Sobolev-type inequalities for a three-term power-law potential in three dimensions

(a) A particle in three dimensions has H = −∇² + V with V = 4r⁴ + 2r − 2/r (ħ²/2m = 1). E₀ is its lowest energy with angular momentum ℓ = 1. Bound E₀ from below by integrals over the classically allowed region.
(b) As in (a), with ℓ = 2.
(c) As in (a), with ℓ = 3.

Bounds are rounded outwards (lower ones down, upper ones up), and integrals are rounded up. Gaps and percentages come from the rounded numbers as printed.

(a) Writing ψ = rYf(r), with Y a spherical harmonic, makes f a radial function in 5 dimensions, with ∇²f = f″ + 4f′/r and weight r⁴.

On the line, a well −v binds with energy at most κ², where κ^(2p − 1) = Cₚ∫vᵖ, C₁ = 1/2, C₂ = 3/16 and C₃ = 5/36 (Keller's sharp form of Sobolev's inequality). In the variable ln r, H ≥ μ says that the well r²(μ − V) binds with κ ≤ 3/2. V increases, so for μ = V(R) it is enough that Cₚ∫r^(2p − 1)(μ − V)ᵖ dr over (0, R) is at most (3/2)^(2p − 1).

With r = Rs, μ − V = a(1 − s⁴) + b(1 − s) + k(1/s − 1), where a = 4R⁴, b = 2R and k = 2/R. Let Iₚ = ∫r^(2p − 1)(μ − V)ᵖ over (0, R).

I₁ = R²(a/3 + b/6 + k/2) = 4R⁶/3 + R³/3 + R. At R = 1, with each term rounded up, that is at most 1.334 + 0.334 + 1 = 2.668, within the allowed 3, so E₀ ≥ 4 + 2 − 2 = 4.

I₂ = R⁴(a²/12 + 13ab/180 + 11ak/84 + b²/60 + bk/15 + k²/12) = 4R¹²/3 + 26R⁹/45 + 22R⁷/21 + R⁶/15 + 4R⁴/15 + R²/3. At R = 1.185, with each term rounded up, that is at most 10.23 + 2.67 + 3.44 + 0.19 + 0.53 + 0.47 = 17.53, within the allowed 18, so E₀ ≥ 4·1.185⁴ + 2·1.185 − 2/1.185 > 8.56.

I₃ = R⁶(8a³/315 + 12a²b/385 + 68a²k/1365 + 41ab²/3080 + 52abk/1155 + ak²/24 + b³/504 + 3b²k/280 + 3bk²/140 + k³/60) = 512R¹⁸/315 + 384R¹⁵/385 + 2176R¹³/1365 + 82R¹²/385 + 832R¹⁰/1155 + R⁹/63 + 2R⁸/3 + 3R⁷/35 + 6R⁵/35 + 2R³/15. At R = 1.16, with each term rounded up, that is at most 23.51 + 9.25 + 10.98 + 1.27 + 3.18 + 0.07 + 2.19 + 0.25 + 0.37 + 0.21 = 51.28, within the allowed 2187/40, so E₀ ≥ 4·1.16⁴ + 2·1.16 − 2/1.16 > 7.83.

Upper bound. The mean energy of any trial state is at least E₀. The state f = e^(−a²r²/2) has ⟨rⁿ⁺²⟩/⟨rⁿ⟩ = (n + 5)/(2a²) and ⟨r⟩ = 8/(3√π·a), and kinetic energy 5a²/2. So ⟨H⟩ = 5a²/2 + 35/a⁴ + 16/(3√π·a) − 8a/(3√π), which has a minimum near a = 1.83, and a = 9/5 gives E₀ ≤ 81/10 + 21875/6561 + 80/(27√π) − 24/(5√π) < 10.40.

So 8.56 ≤ E₀ ≤ 10.40, a gap of 22% of the kinetic energy (8.35). Numerically (uncertified) E₀ ≈ 10.355. On the same scale the lower bounds 4.00, 8.56 and 7.83 miss it by 76%, 21% and 30%, and the upper by 0.54%.

(b) Writing ψ = r²Yf(r), with Y a spherical harmonic, makes f a radial function in 7 dimensions, with ∇²f = f″ + 6f′/r and weight r⁶.

In the variable ln r, H ≥ μ says that the well r²(μ − V) binds with κ ≤ 5/2. V increases, so for μ = V(R) it is enough that Cₚ∫r^(2p − 1)(μ − V)ᵖ dr over (0, R) is at most (5/2)^(2p − 1).

With r = Rs, μ − V = a(1 − s⁴) + b(1 − s) + k(1/s − 1), where a = 4R⁴, b = 2R and k = 2/R.

I₁ = R²(a/3 + b/6 + k/2) = 4R⁶/3 + R³/3 + R. At R = 1.15, with each term rounded up, that is at most 3.085 + 0.507 + 1.15 = 4.742, within the allowed 5, so E₀ ≥ 4·1.15⁴ + 2·1.15 − 2/1.15 > 7.556.

I₂ = R⁴(a²/12 + 13ab/180 + 11ak/84 + b²/60 + bk/15 + k²/12) = 4R¹²/3 + 26R⁹/45 + 22R⁷/21 + R⁶/15 + 4R⁴/15 + R²/3. At R = 1.375, with each term rounded up, that is at most 60.9 + 10.16 + 9.74 + 0.46 + 0.96 + 0.64 = 82.86, within the allowed 250/3, so E₀ ≥ 4·1.375⁴ + 2·1.375 − 2/1.375 > 15.593.

I₃ = R⁶(8a³/315 + 12a²b/385 + 68a²k/1365 + 41ab²/3080 + 52abk/1155 + ak²/24 + b³/504 + 3b²k/280 + 3bk²/140 + k³/60) = 512R¹⁸/315 + 384R¹⁵/385 + 2176R¹³/1365 + 82R¹²/385 + 832R¹⁰/1155 + R⁹/63 + 2R⁸/3 + 3R⁷/35 + 6R⁵/35 + 2R³/15. At R = 1.365, with each term rounded up, that is at most 439.9 + 106.2 + 91.1 + 9 + 16.2 + 0.3 + 8.1 + 0.8 + 0.9 + 0.4 = 672.9, within the allowed 5625/8, so E₀ ≥ 4·1.365⁴ + 2·1.365 − 2/1.365 > 15.151.

Upper bound. The state f = e^(−a²r²/2) has ⟨rⁿ⁺²⟩/⟨rⁿ⟩ = (n + 7)/(2a²) and ⟨r⟩ = 16/(5√π·a), and kinetic energy 7a²/2. So ⟨H⟩ = 7a²/2 + 63/a⁴ + 32/(5√π·a) − 32a/(15√π), which has a minimum near a = 1.87, and a = 15/8 gives E₀ ≤ 1575/128 + 28672/5625 + 256/(75√π) − 4/√π < 17.071.

So 15.593 ≤ E₀ ≤ 17.071, a gap of 12% of the kinetic energy (12.2). Numerically (uncertified) E₀ ≈ 17.0114. On the same scale the lower bounds 7.556, 15.593 and 15.151 miss it by 78%, 12% and 15%, and the upper by 0.49%.

(c) Writing ψ = r³Yf(r), with Y a spherical harmonic, makes f a radial function in 9 dimensions, with ∇²f = f″ + 8f′/r and weight r⁸.

In the variable ln r, H ≥ μ says that the well r²(μ − V) binds with κ ≤ 7/2. V increases, so for μ = V(R) it is enough that Cₚ∫r^(2p − 1)(μ − V)ᵖ dr over (0, R) is at most (7/2)^(2p − 1).

With r = Rs, μ − V = a(1 − s⁴) + b(1 − s) + k(1/s − 1), where a = 4R⁴, b = 2R and k = 2/R.

I₁ = R²(a/3 + b/6 + k/2) = 4R⁶/3 + R³/3 + R. At R = 1.2, with each term rounded up, that is at most 3.982 + 0.576 + 1.2 = 5.758, within the allowed 7, so E₀ ≥ 4·1.2⁴ + 2·1.2 − 2/1.2 = 16927/1875 > 9.02.

I₂ = R⁴(a²/12 + 13ab/180 + 11ak/84 + b²/60 + bk/15 + k²/12) = 4R¹²/3 + 26R⁹/45 + 22R⁷/21 + R⁶/15 + 4R⁴/15 + R²/3. At R = 1.505, with each term rounded up, that is at most 180.1 + 22.9 + 18.4 + 0.8 + 1.4 + 0.8 = 224.4, within the allowed 686/3, so E₀ ≥ 4·1.505⁴ + 2·1.505 − 2/1.505 > 22.20.

I₃ = R⁶(8a³/315 + 12a²b/385 + 68a²k/1365 + 41ab²/3080 + 52abk/1155 + ak²/24 + b³/504 + 3b²k/280 + 3bk²/140 + k³/60) = 512R¹⁸/315 + 384R¹⁵/385 + 2176R¹³/1365 + 82R¹²/385 + 832R¹⁰/1155 + R⁹/63 + 2R⁸/3 + 3R⁷/35 + 6R⁵/35 + 2R³/15. At R = 1.51, with each term rounded up, that is at most 2708 + 483 + 339 + 30 + 45 + 1 + 19 + 2 + 2 + 1 = 3630, within the allowed 151263/40, so E₀ ≥ 4·1.51⁴ + 2·1.51 − 2/1.51 > 22.49.

Upper bound. The state f = e^(−a²r²/2) has ⟨rⁿ⁺²⟩/⟨rⁿ⟩ = (n + 9)/(2a²) and ⟨r⟩ = 128/(35√π·a), and kinetic energy 9a²/2. So ⟨H⟩ = 9a²/2 + 99/a⁴ + 256/(35√π·a) − 64a/(35√π), which has a minimum near a = 1.92, and a = 19/10 gives E₀ ≤ 3249/200 + 990000/130321 + 512/(133√π) − 608/(175√π) < 24.06.

So 22.49 ≤ E₀ ≤ 24.06, a gap of 9.5% of the kinetic energy (16.5). Numerically (uncertified) E₀ ≈ 23.956. On the same scale the lower bounds 9.02, 22.20 and 22.49 miss it by 91%, 11% and 8.9%, and the upper by 0.63%.